Diffusion coefficient of a generalized exclusion process with up to 3 particles a site

Each site of an infinite chain holds 0 to 3 particles. Strings of adjacent sites change at these rates:
10 ⇌ 01: 1 both ways
11 ⇌ 02: 2 forward, 1 back
12 ⇌ 03: 3/2 forward, 3 back
20 ⇌ 11: 1 forward, 2 back
21 ⇌ 12: 4 both ways
22 ⇌ 13: 3/4 forward, 3 back
30 ⇌ 21: 3 forward, 3/2 back
31 ⇌ 22: 3 forward, 3/4 back
32 ⇌ 23: 1 both ways
In equilibrium the sites are independent, and 0, 1, 2, 3 have probabilities 8/17, 4/17, 4/17, 1/17. Particles are conserved, so there is no gap: if nothing else is conserved, hydrodynamics predicts that a wave of small wave number k relaxes at the rate Dk². Bound the Green–Kubo coefficient D.

Bounds are rounded outwards (lower ones down, upper ones up). Percentages come from the printed bounds, and the one after “at least” is rounded down.

The density is 15/17, and the particle number's variance per site is χ = 268/289. By the Varadhan–Spohn formula, Dχ is the infimum of ΣPc(d + δG)². The sum is over the forward moves, of probability P, rate c and particle displacement d, and δG is the change in any weighted count G of local patterns. G = 0 gives Dχ ≤ (32/289) + (16/289)(2) + (16/289)(3/2) + (32/289) + (16/289)(4) + (16/289)(3/4) + (8/289)(3) + (4/289)(3) + (4/289) = 236/289, so D ≤ 59/67.

Upper bounds. Let N count a pattern, with * for any site. Scaling one count optimally removes b²/A, where b = ΣPc·d·δG and A = ΣPc·δG². For G = N(12) − N(21), the flux Pc, in units of 1/83521, splits by (d, δG) as (1, −1): 17264, (1, 0): 28284, (1, 1): 16896, (1, 2): 5760. The distinct gains from a pattern of up to 2 sites that contains no 0, alone or less its mirror image:
G | b | A | D ≤
N(12) | 328/4913 | 0.3930 | 0.8684
N(13) | 24/4913 | 0.1128 | 0.8804
N(23) | −24/4913 | 0.06762 | 0.8803
N(12) − N(21) | 656/4913 | 0.6849 | 0.8526
N(13) − N(31) | 48/4913 | 880/4913 | 0.8801
N(23) − N(32) | −48/4913 | 0.1492 | 0.8800
Together, N(12) − N(21), N(23) − N(32) and N(13) − N(31) have A = [[57200,8688,−8496], [8688,12464,−6512], [−8496,−6512,14960]]/83521 and b = (656/4913, −48/4913, 48/4913). The weights −A⁻¹b = (−0.238, 0.171, −0.115) remove b·A⁻¹b, and give D ≤ 0.8433.

Lower bounds. Take other reversible rates a, of either sign, on the same moves, such that forward minus backward rates in a window equal h(window less its last site) − h(window less its first). Then ΣPa·δG = 0 for every G, and Cauchy–Schwarz gives Dχ ≥ (ΣPad)²/Σ(Pa²/c).
With each rule padded to 2 sites, take a = 4 for 10→01, 12 for 11→02, 8 for 12→03, 6 for 20→11, 10 for 21→12, 3 for 22→13, 16 for 30→21, 12 for 31→22, 10 for 32→23. Then h = 4[1] + 6[2] + 16[3], where brackets test a pattern. So Dχ ≥ (1064/289)²/(16096/867), and D ≥ 0.7873.

Optimizing over all patterns, or all such rates, within a window:
sites | independent choices of a | D ≥ | D ≤ | seconds
2 | 3 | 0.7883 | 0.8433 | <0.01
3 | 3 | 0.7883 | 0.8407 | 0.06
4 | 24 | 0.8364 | 0.8404 | 1
5 | 78 | 0.8372 | – | 1

So 0.8372 ≤ D ≤ 0.8404, a width of 0.38% of the upper bound. The uncorrelated estimate G = 0 is too high by at least 4.7%. With the same rates at other densities (a on 4 sites, G on 3):
density | bound from G = 0 | D ≥ | D ≤
399/6193 | 0.8563 | 0.8517 | 0.8519
63/265 | 0.7841 | 0.7635 | 0.7642
165/83 | 1.123 | 1.100 | 1.105
2871/1097 | 1.156 | 1.152 | 1.154